Weighted clusters for a compass-type model on the square-octagon lattice, K = (1, 1)

Spins 1/2 with Pauli matrices σ = (X, Y, Z) sit on the infinite square-octagon lattice (4.8²). Its 2D cell has four sites (A1 to A4), and A3(0,−1) is A3 shifted by (0,−1) cells. Each cell's six bonds form two symmetry classes:
class 1, K₁ = 1: x-bonds A1–A2, A1–A4, A2–A3, A3–A4 (making squares)
class 2, K₂ = 1: y-bonds A1–A3(0,−1), A2–A4(1,0) (making dimers)
H = Σ K σᵞᵢσᵞⱼ counts each bond once. Here γ is the bond's own axis. Bound the ground-state energy per site, e.

Bounds are rounded outwards (lower ones down, upper ones up), and a tiny safety margin can shift even round values. Gaps and percentages come from the printed numbers.

Let k₁, k₂ be the means of ⟨σᵞσᵞ⟩ over each class. Then e = k₁ + 0.5 k₂. A site's half of its bonds splits by axis into anticommuting sums, with norms (1, 0.5) at A1. Their squares add, so e ≥ −√(1² + 0.5²) ≥ −1.1181.

Any state bounds e from above. These repeat a unit along the given cell vectors, perhaps with commuting or disjoint gates on top, so that interval arithmetic can evaluate them on the infinite lattice.
optimized unit | repeated by | e ≤
four unentangled spins | (1,0) (0,1) | −1 + 10⁻⁶
four spins with 6 commuting gates exp(−iθSᶻSᶻ), one a bond, in local axes | (1,0) (0,1) | −1.0624
one 16-site cluster | (2,0) (1,−2) | −1.0310
one 16-site cluster joined by four 4-site gates | (2,0) (0,2) | −1.0626

For Anderson's cluster bound, spread one cell's total couplings, 4 for k₁ and 2 for k₂, over the matching terms in a cluster, to make an operator W. Averaged over its symmetry copies, ⟨W⟩ = 4e in the ground state, so e ≥ λ/4 for its lowest eigenvalue λ. The weights can be tuned, and other terms added with weights that cancel over equivalent places, since neither changes that average. These are six of 44 clusters tried with tuned weights, each the best trade-off of bound and simplicity in its size range, except IV, picked as a weaker contrast:
I, a class-2 bond with one of its four neighbours: A1, A3(0,−1), A2(0,−1)
II, a class-1 bond with its four neighbours: A1, A2, A3, A4, A3(0,−1), A4(1,0)
III, an octagon with one of its eight neighbours: A1, A2, A4(1,0), A1(1,0), A3(1,−1), A4(1,−1), A2(0,−1), A3(0,−1), A1(0,−1)
IV, a class-2 bond with its four neighbours and four further sites: A1, A3(0,−1), A2, A4, A2(0,−1), A4(0,−1), A3, A1(0,−1), A1(0,1), A3(0,−2)
V, A1 with its three neighbours and seven further sites: A1, A3(0,−1), A2, A4, A3, A2(−1,0), A4(1,0), A2(0,−1), A4(0,−1), A2(−1,−1), A4(1,−1)
VI, a class-2 bond with its four neighbours and eight further sites: A1, A3(0,−1), A2, A4, A2(0,−1), A4(0,−1), A3, A1(0,−1), A1(0,1), A3(0,−2), A2(−1,0), A4(1,0), A2(−1,−1), A4(1,−1)

The table has certified lower bounds on e, with the number of free weights in brackets. The gap is from a row's best bound to the best trial state's energy, relative to that energy's magnitude, 1.0626.
cluster | sites | bonds by class | equal weights | tuned weights | added pair terms | added four-site terms | gap | seconds
I | 3 | 1+1 | −1.1181 | none free | none free | not run | 5.2% | <0.1
II | 6 | 4+2 | −1.1235 | −1.0679 (2) | −1.0679 (9) | −1.0679 (48) | 0.50% | 0.3
III | 9 | 5+4 | −1.0727 | −1.0647 (7) | −1.0647 (72) | not run | 0.20% | 0.5
IV | 10 | 8+3 | −1.1280 | −1.1181 (2) | −1.0662 (15) | not run | 0.34% | 0.8
V | 11 | 6+5 | −1.0936 | −1.0635 (4) | −1.0635 (51) | not run | 0.085% | 4
VI | 14 | 8+7 | −1.0673 | −1.0632 (3) | −1.0632 (36) | not run | 0.056% | 19
On VI, tuned weights close 87% of the gap from −1.0673 and added pair terms none.

Number the sites of III from 1 to 9. Each row's terms share its weight evenly.
for | terms | equal weight | mean in a ground state of that W | tuned weight
k₁ | 1–2 | 0.8 | −0.899 | 0.9
k₁ | 3–4 | 0.8 | −0.899 | 1
k₁ | 5–6 | 0.8 | −0.925 | 1
k₁ | 7–8 | 0.8 | −0.925 | 1
k₁ | 7–9 | 0.8 | −0.975 | 0.1
k₂ | 1–8 | 0.5 | −0.319 | 0.5
k₂ | 2–3 | 0.5 | −0.327 | 0.5
k₂ | 4–5 | 0.5 | −0.319 | 0.5
k₂ | 6–7 | 0.5 | −0.216 | 0.5
Equal weights let k₁ be −0.975 on 7–9 but −0.899 on the equivalent 3–4. Tuning gives these two terms the weights 0.10 and 1.0, and both means become −0.930 in a mixture of the tuned W's lowest states. With these rounded weights, interval Cholesky factorization proves W ≥ −4.2592, so e ≥ −1.0648. The table's −1.0647 comes from a separate certificate, with the weights tuned to seven decimals.

The best lower bound is the table's entry for VI with tuned weights, whose certificate isn't printed. So −1.0632 ≤ e ≤ −1.0626. Diagonalizing 16 sites with periods (2,0) (0,2) gives an uncertified −1.0629.

Retuning cluster V, without added terms, at other values of K₂ gives these bounds, beside its uncertified means:
K₂ | e ≥ | k₁ | k₂
0.25 | −1.0040 | −1.00 | −0.06
0.5 | −1.0157 | −0.98 | −0.13
0.75 | −1.0355 | −0.96 | −0.19
1.25 | −1.1003 | −0.89 | −0.33
1.5 | −1.1468 | −0.84 | −0.41
2 | −1.2725 | −0.68 | −0.59
Used as a trial state at another K₂, the original ground state has energy e + (0.5 k₂)(K₂ − 1), which can't be below that row's bound. Since e ≤ −1.0626, K₂ = 1.25 gives k₂ ≥ (−1.1003 + 1.0626)/0.125 ≥ −0.302 and K₂ = 0.75 gives k₂ ≤ (−1.0355 + 1.0626)/(−0.125) ≤ −0.216.